Three bosons on a ring with two barriers

Three bosons (ħ = m = 1) move in the continuum on a ring of circumference 16, with −8 ≤ x ≤ 8, in the potential v(x) = χ[−4.25, −3.75] + χ[3.75, 4.25], where χ is 1 on its interval and 0 elsewhere. They have the Rydberg-dressed repulsion w(r) = 2/[1 + r⁶] along the chord r = (16/π)|sin(πΔx/16)|. E is the lowest level without flux. What does a flux Φ of half a quantum do?

Bounds, including those on one-particle levels, are rounded outwards (lower ones down, upper ones up). Gaps come from the printed numbers.

The lowest one-particle levels are:
Φ | orbital | free wavenumber | energy to first order in v | certified at least
0 | 1 | 0 | 0 + 0.0625 | 0.0379
0 | 2, 3 | ±(1/8)π | 0.0771 + 0.0625 ± 0.0621 | 0.0774, 0.1684
0 | 4, 5 | ±(1/4)π | 0.3084 + 0.0625 ± 0.0609 | 0.3099, 0.4208
½ | 1, 2 | ±(1/16)π | 0.0193 + 0.0625 ± 0 | 0.0530, 0.0530
Dropping w gives E ≥ 3 × 0.0379 = 0.1137.

A preliminary trial state gives E ≤ 0.32. Bazley's inequality w ≥ P[P(w + c)⁻¹P]⁻¹P − c holds for any projection P and shift c > 0. If P keeps the orbital products with energy under the cutoff 0.32 + 3c, all others stay at or above 0.32, and a finite matrix gives the bound. Projected singly, the pairs in the orbitals (1,1,1), even or odd under exchange, would trade means for harmonic means:
pair | number | ⟨w⟩ | 1/⟨1/(w + 0.1)⟩ − 0.1
(1,1) even | 3 | 0.295 | 0.030
First order is about 0.1137 + 3 × 0.295 ≈ 0.999. The cutoff 0.62 keeps 18 states and gives 0.232. The best trial state's main configurations in the first eight orbitals have these uncertified weights.
orbitals | energy | in that matrix's lowest state | in the best trial state
(1,1,1) | 3 × 0.0379 = 0.1137 | 0.8434 | 0.5397
(1,2,2) | 0.0379 + 2 × 0.0774 = 0.1927 | 0.0998 | 0.1407
(1,3,3) | 0.0379 + 2 × 0.1684 = 0.3747 | 0.0295 | 0.0941
(2,3,4) | 0.0774 + 0.1684 + 0.3099 = 0.5557 | 0.0125 | 0.0877
(2,2,5) | 2 × 0.0774 + 0.4208 = 0.5756 | 0.0068 | 0.0533
(1,4,4) | 0.0379 + 2 × 0.3099 = 0.6577 | left out | 0.0348
(1,1,5) | 2 × 0.0379 + 0.4208 = 0.4966 | 0.0080 | 0.0235
all others | – | under 0.0005 | 0.0262

Rayleigh–Ritz gives upper bounds, and gaps are relative to w's effect, 0.202.
c | cutoff | states | lower | upper | gap | time
0.1 | 0.62 | 18 | 0.23 | 0.42 | 94% | 20 ms
0.3 | 1.22 | 53 | 0.295 | 0.324 | 14% | 30 ms
0.7 | 2.42 | 146 | 0.3114 | 0.3168 | 2.7% | 40 ms
1.5 | 4.82 | 396 | 0.3145 | 0.3157 | 0.59% | 80 ms
3 | 9.32 | 1039 | 0.31499 | 0.31565 | 0.33% | 0.48 s
At the fixed cutoff 4.82, c = 0.075 gives 0.3107, c = 0.75 gives 0.3139, c = 1.5 gives 0.3145 and c = 1.65 gives only the omitted states' 4.82 − 3 × 1.65 = −0.13. Altogether 0.31499 ≤ E ≤ 0.31565.

The same method encloses the other state.
state | bound without w | main orbitals and weight | lower | upper | minus E
lowest level at Φ = ½ | 0.1590 | degenerate | 0.36552 | 0.36620 | [0.04987, 0.05121]
The flux raises the ground state by between 0.04987 and 0.05121.

Other repulsions give:
w | ground state at Φ = 0 | at Φ = ½ | shift
0.2/[1 + r⁶] | [0.17569, 0.17578] | [0.21792, 0.21801] | [0.04214, 0.04232]
0.5/[1 + r⁶] | [0.22890, 0.22914] | [0.27452, 0.27477] | [0.04538, 0.04587]
1/[1 + r⁶] | [0.27523, 0.27571] | [0.32392, 0.32442] | [0.04821, 0.04919]
3/[1 + r⁶] | [0.3337, 0.3353] | [0.3849, 0.3865] | [0.0496, 0.0528]